Frustrating spins 1/2 and 3/2 on a 7-site fragment of the face-centred cubic lattice

Sites 1, 2, 3, 5, 6 have spin s = 3/2; sites 4, 7 have spin s = 1/2. H = Σ J Sᵢ·Sⱼ over 10 bonds:
J = 2 on 2–4, 3–4, 5–7, 6–7
J = 1 on 1–2, 1–3, 1–5, 1–6
J = x on 2–5, 3–6
As x rises from 0, bound the first point x* at which the ground state's total spin changes.

Bounds are rounded outwards (lower ones down, upper ones up), and the intercepts and slopes of the states' lines are rounded up. Percentages come from the printed bounds.

Write H = A + xB. For x ≤ 0, Lieb–Mattis applies to the sublattices {1,4,7} and {2,3,5,6}, of spins 3/2 + 2×1/2 = 5/2 and 4×3/2 = 6, so S = 7/2. Let E be the lowest energy with S = 7/2, and F that of the other 8 sectors. Certified diagonalization (<0.1 s) gives, at x = 0:
S | multiplets | energy ≥ | slope ⟨B⟩ ≤
1/2 | 74 | −13.292 | −3.542
3/2 | 124 | −14.969 | −1.562
5/2 | 136 | −16.648 | 1.026
7/2 | 116 | −18.325 | 4.216
9/2 | 80 | −13.646 | 4.249
11/2 | 44 | −7.927 | 4.304
13/2 | 19 | −1.186 | 4.396
The 2 sectors left out have energy ≥ 6.499.

Split B into solvable pieces:
  S₂·S₅ ≥ −(3/2)×(3/2 + 1) = −3.75; likewise S₃·S₆
So B ≥ −2×3.75 = −7.5. By Weyl, F ≥ −16.648 − 7.5x while E's state at x = 0 gives E ≤ −18.324 + 4.216x, so x* ≥ 1.676/11.716 ≥ 0.143.

E and F are concave, so they lie above their chords and below their states' lines ⟨A⟩ + x⟨B⟩. The spin holds while one of E's lines is under F's chords, and has changed once one of F's lines is under E's chords. A coarse scan first finds the spin changed at x = 1, so start there.
x = 1: E ≥ −14.255 with line −18.107 + 3.853x, and F ≥ −17.258 (S = 1/2) with line −13.045 − 4.211x.
  −18.324 + 4.216x minus F's chord is −1.676 at 0 and 3.15 at 1, so x* ≥ 1×1.676/4.826 ≥ 0.34.
  S = 5/2's line from x = 0, −16.647 + 1.026x, minus E's chord is 1.678 at 0 and −1.366 at 1, so x* ≤ 1×1.678/3.044 ≤ 0.56.
x = 0.5: E ≥ −16.247 with line −18.289 + 4.087x, and F ≥ −16.175 (S = 5/2) with line −16.6 + 0.852x.
  [0, 0.5] is safe: at worst, at 0.5, −16.245 < −16.175.
  −18.289 + 4.087x minus F's chord is −0.0705 at 0.5 and 3.056 at 1, so x* ≥ 0.5 + 0.5×0.0705/3.1265 ≥ 0.511.
  −16.6 + 0.852x minus E's chord is 0.073 at 0.5 and −1.493 at 1, so x* ≤ 0.5 + 0.5×0.073/1.566 ≤ 0.524.
x = 0.53: E ≥ −16.1236 with line −18.2842 + 4.0768x, and F ≥ −16.1492 (S = 5/2) with line −16.5937 + 0.8389x.
  −18.2842 + 4.0768x minus F's chord is −0.0708 at 0.5 and 0.025704 at 0.53, so x* ≥ 0.5 + 0.03×0.0708/0.096504 ≥ 0.5220.
  −16.5937 + 0.8389x minus E's chord is 0.07275 at 0.5 and −0.025483 at 0.53, so x* ≤ 0.5 + 0.03×0.07275/0.098233 ≤ 0.5223.

So 0.5220 ≤ x* ≤ 0.5223. The width is 0.057% of the lower end, and Weyl's bound reached 27% of that end. To first order in x, S = 5/2 would cross at (−16.648 + 18.325)/(4.216 − 1.026) ≈ 0.526. Classical spins start to cant near 0.500. Further diagonalization finds a ground state with S = 5/2 at x = 0.524; S = 1/2 at x = 1, 1.5, 2 and 3; S = 3/2 at x = 5 and 10.